A donor in a prolate valley and a magnetic field

The masses along x, y and z are 1, 1 and 2. In effective atomic units H = ½(p_x + A_x)² + ½(p_y + A_y)² + 0.25p_z² − 1/r, with A = 1.5(−y, x, 0) for a field B = 3. Enclose E, the second level with L_z = m = −2 and even parity under z → −z, in the 3D continuum.

Bounds are rounded outwards (lower ones down, upper ones up). Gaps and percentages come from the printed numbers.

Without the attraction the spectrum starts at E₀ = 1.5, the lowest Landau level.

Lowering every inverse mass to 0.5 and dropping the harmonic term leaves a Coulomb level with n = 4, so E ≥ −1/(2·0.5·4²) − 3 ≥ −3.0625.

To prove E ≥ ε, show that H − ε has at most one negative eigenvalue. For a share t of the kinetic energy, write H − ε = [t(p² + λ²)/2 − 1/r] + W. The bracket is diagonal in the Sturmians, which are Coulomb functions with the common exponent λ and ⟨1/r⟩ = 1. Its entries are tλn − 1, with n = radial nodes + ℓ + 1, so only the first few are negative. W is a sum of squares ‖Xψ‖². Projecting each Xψ on a few Sturmians can only lower it, and leaves a finite matrix (Bazley–Fox).

Take t = 0.5, λ = 0.3 and ε = −0.7726, so that W = 0.25|p_x − ip_y − 1.5i(x − iy)|² + 0.5625(x² + y²) + 0.0001 in this sector, where |X|² means X†X. Drop the last term, which is positive. Let c₁ to c₈ be ψ's coefficients on (nℓ) = 3d, 4d, 5d, 5g, 6d, 6g, 7d, 7g. The bracket is nonnegative on all others, and on these it gives
  −0.55c₁² − 0.4c₂² − 0.25c₃² − 0.25c₄² − 0.1c₅² − 0.1c₆² + 0.05c₇² + 0.05c₈².
Projected on n ≤ 5, the term in |p_x − ip_y − 1.5i(x − iy)|² adds
  727.69(c₁ − 1.2496c₂ + 0.67804c₃ − 0.32467c₄ − 0.14189c₅ + 0.10336c₆ + 0.0013773c₇ − 8.0250e-4 c₈)²
  + 1083.9(c₂ − 1.6300c₃ + 0.17227c₄ + 1.0043c₅ − 0.36191c₆ − 0.22231c₇ + 0.12953c₈)².
The term in x² + y² adds
  750.00(c₁ − (√6/2)c₂ + (√21/7)c₃ − (5√7/42)c₄ − (√14/28)c₅ + (√70/84)c₆)²
  + 1125.0(c₂ − (3√14/7)c₃ + (5√42/189)c₄ + (3√21/14)c₅ − 0.35241c₆ − (√21/21)c₇ + 0.12715c₈)²
  + 650.00(c₃ − (31√6/52)c₅ + (3√6/13)c₇)²
  + 752.31(c₄ − (7√10/26)c₆ + (2√55/65)c₈)²
  + 151.44(c₅ − (2/3)c₇)²
  + 484.78(c₆ − (√22/11)c₈)².
The sum has the diagonal 1477, 4470, 7078, 968, 3744, 1327, 382, 164. Eliminating c₈ down to c₁ gives the pivots 164, 358, 67.3, 387, 1.60, 170, 63.0, −7.68. With only one negative pivot, E ≥ −0.7726.

Now every square is projected on n ≤ N + 1 and ℓ ≤ max ℓ + 1. The upper bound is Rayleigh–Ritz's on n ≤ N, with its own λ, and both are checked in interval arithmetic.
N | max ℓ | functions | λ | t | lower | upper | gap/binding | seconds, given λ
4 | 3 | 2 | 2.8 | 0.064 | 0.94 | 4.8 | 19 | 0.04
5 | 4 | 4 | 2.8 | 0.056 | 1.02 | 2.07 | 5.1 | 0.04
7 | 6 | 9 | 2.8 | 0.045 | 1.12 | 1.61 | 2.4 | 0.04
9 | 8 | 16 | 2.8 | 0.037 | 1.18 | 1.46 | 1.3 | 0.03
12 | 11 | 30 | 2.8 | 0.029 | 1.255 | 1.368 | 0.54 | 0.04
16 | 15 | 56 | 2.8 | 0.025 | 1.2884 | 1.316 | 0.13 | 0.05
22 | 19 | 108 | 4 | 0.016 | 1.29128 | 1.2999 | 0.041 | 0.06
30 | 23 | 198 | 5 | 0.012 | 1.29195 | 1.2946 | 0.013 | 0.1
42 | 29 | 378 | 6 | 0.0092 | 1.292116 | 1.29255 | 0.0021 | 0.3
57 | 37 | 684 | 6 | 0.0092 | 1.292134 | 1.292170 | 1.7e-4 | 0.8
The binding energy obeys 0.207830 ≤ E₀ − E ≤ 0.207866, and relative gaps use its lower end. The earlier lower bounds fall short of the best upper one by 2100% (heaviest mass) and 993% (the worked projection).

At N = 30 and ε = 1.29195, W = 0.494|p_x − ip_y − 1.5i(x − iy)|² + 0.0135(x² + y²) + 0.244p_z² + 0.00405. Without the term in |p_x − ip_y − 1.5i(x − iy)|², the bound is 0.2; without x² + y², the bound is 1.265; without p_z², the bound is 0.86.

Keeping only the lowest angular momenta, at N = 30 and the same λ, with t searched afresh:
max ℓ | its weight in ψ at N = 57 (uncertified) | lower | upper
2 | 0.0725 | 1.00 | 3.7
4 | 0.2539 | 1.10 | 1.84
6 | 0.2792 | 1.19 | 1.55
8 | 0.1878 | 1.238 | 1.43
10 | 0.1048 | 1.272 | 1.365

The best Ritz function's moments (uncertified) are ⟨1/r⟩ ≈ 0.320, ⟨x² + y²⟩ ≈ 1.98, ⟨z²⟩ ≈ 13.2, ⟨p_x² + p_y²⟩ ≈ 4.55 and ⟨p_z²⟩ ≈ 0.443.

Other levels, bounded the same way:
sector | level | lower | upper | level − E ≥ | ≤
m = 0, even in z | 1 | 0.13077 | 0.13084 | −1.16140 | −1.16129
m = 0, odd in z | 1 | 1.01731 | 1.01732 | −0.27486 | −0.27481
m = −1, even in z | 1 | 0.71148 | 0.71153 | −0.58069 | −0.58060
m = −2, even in z | 1 | 0.88459 | 0.88460 | −0.40758 | −0.40753

Varying B:
B | E₀ | binding at least | at most
0.9 | 0.45 | 0.15363 | 0.15364
2.1 | 1.05 | 0.19091 | 0.19102
3 | 1.5 | 0.20783 | 0.20787
4.2 | 2.1 | 0.2228 | 0.2244